Ground-state energy in 3 dimensions of matter with the softened repulsion 1/(r² + 0.25)³

Identical classical particles lie in 3 dimensions at mean density 1, with the pair energy v(r) = 1/(r² + 0.25)³. Bound e₀, the infimum of the energy per particle e over all periodic configurations, with any cell and any number of particles in it.

Bounds are rounded outwards (lower ones down, upper ones up). Gaps come from the printed bounds, and shares of the slack are rounded so that they add up.

The potential is a mixture of Gaussians, v = ∫ exp(−τr²) dμ with dμ = τ² exp(−0.25τ) dτ/Γ(3). Each is positive and has a positive transform, so it contributes at least the larger of 0 and [(π/τ)^(3/2) − 1]/2. So split v at τ = π into the narrow part s and the wide part w, with ŵ(k) = ∫₀^π (π/τ)^(3/2) exp(−π²k²/τ) dμ. Poisson summation gives
e = b + ½ Σ n s(r) + ½ Σ m ŵ(k),
where n is the mean number of partners at distance r, m ≥ 0 is the Bragg intensity at |k| > 0 (1 for each reciprocal vector of a lattice), and transforms use exp(−2πik·x). Both sums are nonnegative, as in Onsager's argument, so e₀ ≥ b = [ŵ(0) − w(0)]/2 ≈ (6.59231 − 2.90215)/2, which rounds down to 1.84508.

Crystals, with both sums taken over all shells and their tails bounded:
crystal | first two r (n) | ½ Σ n s | first two k (m) | ½ Σ m ŵ | e, at most
fcc | 1.122 (12), 1.587 (6) | 0.25909 | 1.091 (8), 1.26 (6) | 0.14904 | 2.2533
ideal hcp | 1.122 (12), 1.587 (6) | 0.2591 | 1.029 (1.5), 1.091 (2) | 0.1492 | 2.2534
bcc | 1.091 (8), 1.26 (6) | 0.26393 | 1.122 (12), 1.587 (6) | 0.14764 | 2.2567
A15 | 1 (1.5), 1.118 (6) | 0.2797 | 1 (1.5), 1.118 (6) | 0.1556 | 2.2804
simple cubic | 1 (6), 1.414 (12) | 0.3976 | 1 (6), 1.414 (12) | 0.2062 | 2.4489
diamond | 0.866 (4), 1.414 (12) | 0.8003 | 0.866 (4), 1.414 (12) | 0.3581 | 3.0035

The sums can't both be small. For any radial Schwartz function g, Σ n g(r) − Σ m ĝ(k) = ĝ(0) − g(0), so g ≤ s and ĝ ≥ −ŵ give Cohn and Kumar's bound e₀ ≥ b + [ĝ(0) − g(0)]/2. One shell, the same in r and k, satisfies this identity for every cubic in x = πr² times e⁻ˣ if 8x² − 42x + 35 = 0 and n = m = eˣ/((4/3)x − 1). The larger root is x = 4.211, so r = 1.1578 and n = 14.61. A cubic can thus gain at most (14.61/2)(0.03106 + 0.01814), which rounds up to 0.360. With x = πr² and y = πk², the transform takes x, x², x³ times e⁻ˣ to 1.5 − y, 3.75 − 5y + y², 13.125 − 26.25y + 10.5y² − y³ times e⁻ʸ. So
g = (0.2906 + 0.2759x + 0.3016x² − 0.06308x³) e⁻ˣ has
ĝ = (1.007525 − 0.12805y − 0.36074y² + 0.06308y³) e⁻ʸ.
Interval arithmetic proves both inequalities for this pair, which gains 0.3584625: e₀ ≥ 2.203.

Optimized polynomials, verified in the same way. Gaps are relative to the upper bound. The shells (uncertified) are the first with a weight over 0.001 in the relaxed optimum, the cheapest n, m ≥ 0 that obey Poisson's formula to that degree. No configuration need have them.
degree | r (n) | k (m) | lower bound | gap | seconds
3 | 1.158 (14.6) | 1.158 (14.6) | 2.2045 | 2.2% | 0.06
7 | 1.144 (13.5), 1.918 (33.5) | 1.144 (13.5), 1.918 (33.5) | 2.2232 | 1.3% | 0.1
11 | 1.142 (13.4), 1.886 (27.8) | 1.142 (13.4), 1.886 (27.8) | 2.2247 | 1.3% | 0.1
19 | 1.142 (13.4), 1.871 (25) | 1.142 (13.4), 1.871 (25) | 2.2253 | 1.2% | 0.2
31 | 1.142 (13.4), 1.871 (24.9) | 1.142 (13.4), 1.871 (24.9) | 2.2253 | 1.2% | 0.2
So 2.2253 ≤ e₀ ≤ 2.2533.

On the fcc crystal, the slack n (s − g)/2 or m (ŵ + ĝ)/2 of the last g is shared as 6.0% at r = 1.122, 27.3% at r = 1.587, 1.0% at r = 1.944, 24.4% at k = 1.091, 36.8% at k = 1.26, 2.5% at k = 1.782 and 2.0% farther out.

With the g of degree 31, Σ n (s − g) is at most twice the gap of 0.0280 in any configuration at least as good as the best crystal here. For r ≤ 0.9, s − g ≥ 0.13, so a particle averages at most 0.44 partners there, where an ideal gas has 3.1.